Slowest relaxation of a stirred mixture of 3 species

N particles react by
2A ⇌ 2B, k = 1 forward, 4 back
A + B ⇌ 2B, k = 1 forward, 2 back
A + C ⇌ 2C, k = 1 forward, 2 back
at rates k·nn′/N, or k·n(n − 1)/N for like reactants. Bound the master equation's least nonzero decay rate Δ, over all compositions, as N → ∞.

All bounds are rounded outwards (lower ones down, upper ones up). The percentage width comes from the printed bounds.

Write dp/dt = −Hp/N. Detailed balance holds at A:B:C = 2:1:1, so H is similar to a sum of positive terms hᵢⱼ, one for each pair of particles. Two particles: H = [[2,0,−8], [0,1,−4], [−2,−1,12]] on AA,AB,BB; H = [[1,−4], [−1,4]] on AC,CC; and H = 0 on any other pair. So a pair term has norm at most 13.685.

Upper bounds. The fractions obey a′ = −2a² − ab − ac + 10b² + 2c², b′ = 2a² + ab − 10b², c′ = ac − 2c². Near an equilibrium, linear observables are eigenfunctions up to an error of order 1/√N, so each nonzero eigenvalue x of the linearized dynamics is at least Δ. Among the species present, its matrix is minus the Jacobian. For absent species it is instead minus the rate matrix of one such particle in that background, which counts as lost when a reaction leaves two of them. For example, by composition A:B:C,
2:1:0 has [[9,−18,0], [−9,18,0], [0,0,2]]/3, x(3x − 2)(x − 9) = 0, so Δ ≤ 2/3.
2:1:1 has [[10,−18,−2], [−9,18,0], [−1,0,2]]/4, x(2x² − 15x + 9) = 0, so Δ ≤ (15 − 3√17)/4 ≤ 0.6577.

Lower bounds. H² sums products of pair terms that coincide (≥ 0), share one particle (T) or are disjoint (R ≥ 0). If T + tR ≥ κH for n particles and some fixed t, averaging over the n-subsets of N particles gives T + tR(n − 3)/(N − 3) ≥ κH(N − 2)/(n − 2). For large N the left side is at most H², so Δ ≥ κ/(n − 2). For n = 3, κ is the least generalized eigenvalue away from the zero mode. On the classes of connected states on which H acts:
AAA,AAB,ABB,BBB: H = [[6,0,−8,0], [0,4,−4,−24], [−6,−2,14,−12], [0,−2,−2,36]], T = [[24,0,−48,96], [0,42,12,−576], [−36,6,102,−396], [12,−48,−66,876]], 4κ³ − 129κ² + 801κ − 1188 = 0, κ = 2.226
AAC,ABC,ACC,BBC,BCC,CCC: H = [[4,0,−4,−8,0,0], [0,2,0,−4,−4,0], [−2,0,6,0,0,−12], [−2,−1,0,12,0,0], [0,−1,0,0,4,0], [0,0,−2,0,0,12]], T = [[10,0,−20,−16,0,48], [0,2,0,−4,−4,0], [−10,0,38,16,0,−156], [−4,−1,8,0,4,0], [0,−1,0,4,0,0], [4,0,−26,0,0,108]], (κ + 1)(κ − 1)(κ³ − 10κ² − 3κ + 36) = 0, κ = −1.872
That proves nothing.
For n = 4, t = 1, κ is the least generalized eigenvalue away from the zero mode. On the classes of connected states on which H acts:
AAAA,AAAB,AABB,ABBB,BBBB: H = [[12,0,−8,0,0], [0,9,−4,−24,0], [−12,−3,18,−12,−48], [0,−6,−4,39,−24], [0,0,−2,−3,72]], T + R = [[120,0,−128,96,384], [0,162,8,−768,768], [−192,6,372,−336,−3360], [48,−192,−112,1278,−2160], [24,24,−140,−270,4368]], 11κ⁴ − 1208κ³ + 39288κ² − 432288κ + 1412208 = 0, κ = 5.837
the 10 states connected to AAAC: κ = −1.250
That proves nothing.

Lower bounds on Δ as n grows. Knabe's version uses only the n-particle gap ε and the pair term's norm, and the other columns are κ/(n − 2):
n | largest matrix | gap ε of H ≥ | Knabe (ε − 13.685)/(n − 2) | t = 0 | t = 1 | t = 100 | seconds
3 | 6 | 0.8741 | none | fails (≈ −1.9) | fails (≈ −1.9) | fails (≈ −1.9) | 0.01
4 | 10 | 2.16 | none | fails (≈ −0.94) | fails (≈ −0.62) | fails (≈ −0.44) | 0.01
5 | 15 | 3.752 | none | fails (≈ −0.50) | fails (≈ −0.24) | fails (≈ −0.043) | 0.02
7 | 28 | 5.012 | none | fails (≈ −0.12) | fails (≈ −0.033) | 0.135 | 0.02
10 | 55 | 5.529 | none | fails (≈ −0.017) | 0.0538 | 0.290 | 0.05
15 | 120 | 6.722 | none | 0.0133 | 0.127 | 0.455 | 0.1
25 | 325 | 10.43 | none | 0.0297 | 0.234 | 0.603 | 0.8

So 0.603 ≤ Δ ≤ 0.6577, a width of 8.3% of the upper bound. A worst state (uncertified) at n = 25, t = 100 has mean composition 57:28:15%, against 50:25:25% for the best equilibrium above.